An acceptor in a spherical valence band without spin–orbit coupling under uniaxial strain

The Luttinger parameters are γ₁ = 1 and γ₂ = γ₃ = 0.4. With spin-1 matrices J, in effective atomic units, H = 1.3p² − 1.2(p·J)² − 0.25J_z² − 1/r. Enclose E, the lowest level with F_z = L_z + J_z = 1 and even parity, in the 3D continuum.

Bounds are rounded outwards (lower ones down, upper ones up). Gaps and percentages come from the printed numbers.

The bands' inverse masses are 0.2 and 2.6. At p = 0 the states J_z = 1, 0, −1 have energies −0.25, 0 and −0.25, so the lowest edge is E₀ = −0.25. The kinetic energy is ½p·Gp for a 9×9 matrix G, whose symmetric choice has eigenvalues −1 (×3), 1.4 (×5) and 5. The momenta commute, so 1.2iε_abc J_c can be added to G_ab for free, which makes them 0.2 (×8) and 7.4.

The kinetic energy is at least 0.1p², and the sector's lowest Coulomb level has n = 1, so E ≥ −1/(2·0.2·1²) − 0.25 ≥ −2.750. From above, the trial function e^(−λr) with nℓ, m, spin = 1s, 0, 1 has ⟨H⟩ = 0.5λ² − λ − 0.25, and λ = 1 gives E ≤ −0.75.

To prove E ≥ ε, show that H − ε has no negative eigenvalue. For a share t of the kinetic energy, write H − ε = [t(p² + λ²)/2 − 1/r] + W. The bracket is diagonal in the Sturmians, which are Coulomb functions with the common exponent λ and ⟨1/r⟩ = 1. Its entries are tλn − 1, with n = radial nodes + ℓ + 1, so only the first few are negative. W is a sum of squares ‖Xψ‖². Projecting each Xψ on a few Sturmians can only lower it, and leaves a finite matrix (Bazley–Fox).

Take t = 0.19, λ = 4.3 and ε = −2.007, so that W = ½p·(G − 0.19)p + diag(0.00045, 0.25045, 0.00045). Drop the last term, which is positive. Let c₁ to c₁₀ be ψ's coefficients on (nℓ, m, spin) = (1s, 0, 1), (2s, 0, 1), (3s, 0, 1), (3d, 2, −1), (3d, 1, 0), (3d, 0, 1), (4s, 0, 1), (4d, 2, −1), (4d, 1, 0), (4d, 0, 1). The bracket is nonnegative on all others, and on these it gives
  −0.183c₁² + 0.634c₂² + 1.451c₃² + 1.451c₄² + 1.451c₅² + 1.451c₆² + 2.268c₇² + 2.268c₈² + 2.268c₉² + 2.268c₁₀².
Projected on n ≤ 3, the term in p·(G − t)p adds
  1.567(c₁ + (√2/3)c₂ − (√3/3)c₃ + (160/81)c₄ − (80√2/81)c₅ + (80√6/243)c₆ − (1/3)c₇ + (80√6/243)c₈ − (80√3/243)c₉ + 0.3292c₁₀)²
  + 1.742(c₂ − (√2/2)c₇ + (80√3/81)c₈ − (40√6/81)c₉ + (40√2/81)c₁₀)²
  + 0.1022(c₄ − (40√2/107)c₅ + 0.3052c₆ + (√6/6)c₈ − 0.2158c₉ + 0.1246c₁₀)²
  + 0.03544(c₅ − 0.1571c₆ + (√6/6)c₉ − 0.06414c₁₀)²
  + 0.02814(c₆ + (√6/6)c₁₀)²
  + 0.08520(c₈ − (40√2/107)c₉ + 0.3052c₁₀)²
  + 0.02954(c₉ − 0.1571c₁₀)²
  + 0.02345(c₁₀)².
The sum has the diagonal 1.38, 2.72, 1.97, 7.67, 4.57, 2.51, 3.31, 8.49, 5.39, 3.33. Eliminating c₁₀ down to c₁ gives the pivots 3.33, 4.43, 4.51, 2.47, 2.36, 3.14, 3.04, 1.52, 0.993, 0.016. With no negative pivots, E ≥ −2.007.

Now every square is projected on n ≤ N + 1 and ℓ ≤ max ℓ + 1. The upper bound is Rayleigh–Ritz's on n ≤ N, with its own λ, and both are checked in interval arithmetic.
N | max ℓ | functions | λ | t | lower | upper | gap/binding | seconds, given λ
1 | 0 | 1 | 4 | 0.198 | −1.99 | −0.7 | 0.81 | 0.2
2 | 1 | 2 | 4 | 0.198 | −1.93 | −0.7 | 0.77 | 0.09
3 | 2 | 6 | 4 | 0.198 | −1.869 | −1.758 | 0.069 | 0.1
5 | 4 | 17 | 4 | 0.198 | −1.8558 | −1.826 | 0.019 | 0.1
7 | 5 | 31 | 4 | 0.198 | −1.8520 | −1.8423 | 0.0061 | 0.2
10 | 6 | 64 | 4 | 0.198 | −1.8500 | −1.8461 | 0.0024 | 0.2
14 | 7 | 104 | 4 | 0.198 | −1.84893 | −1.84773 | 7.5e-4 | 0.2
20 | 8 | 200 | 4 | 0.198 | −1.84850 | −1.84812 | 2.4e-4 | 0.4
28 | 10 | 358 | 4 | 0.198 | −1.84833 | −1.848200 | 8.1e-5 | 0.9
40 | 13 | 634 | 4 | 0.198 | −1.848260 | −1.848216 | 2.8e-5 | 3
The binding energy obeys 1.598216 ≤ E₀ − E ≤ 1.598260, and relative gaps use its lower end. The earlier lower bounds fall short of the best upper one by 56% (heaviest mass) and 9.9% (the worked projection).

Keeping only the lowest angular momenta, at N = 20 and the same λ, with t searched afresh:
max ℓ | its weight in ψ at N = 40 (uncertified) | lower | upper
0 | 0.7727 | −1.88 | −0.7
2 | 0.2272 | −1.84851 | −1.84776
4 | 9.6e-5 | −1.84850 | −1.84812
6 | 4.6e-8 | −1.84850 | −1.84812

The best Ritz function's moments (uncertified), with the first trial's in brackets, are ⟨1/r⟩ ≈ 3.23 (1.00), ⟨r⟩ ≈ 0.522 (1.50), ⟨p²⟩ ≈ 15.1 (1.00), ⟨J_z⟩ ≈ 0.650 (1.00) and ⟨J_z²⟩ ≈ 0.941 (1.00).

Varying the coefficient of J_z²:
coefficient of J_z² | E₀ | binding at least | at most
0 | 0 | 1.6141 | 1.6144
−0.125 | −0.125 | 1.6058 | 1.6061
−0.25 | −0.25 | 1.5982 | 1.5983
−0.5 | −0.5 | 1.5843 | 1.5845
−1 | −1 | 1.5614 | 1.5617

The sector's lowest level of H + gJ_z² is concave in g, and its slope is the mean ⟨J_z²⟩. So the chords between lower bounds at ±g and E ≤ −1.848216 enclose that mean.
g | lower at g | lower at −g | mean ≥ | ≤
0.07 | −1.782496 | −1.914199 | 0.9388 | 0.9427
0.007 | −1.841676 | −1.854855 | 0.934 | 0.949
0.0008 | −1.847508 | −1.849012 | 0.88 | 1.00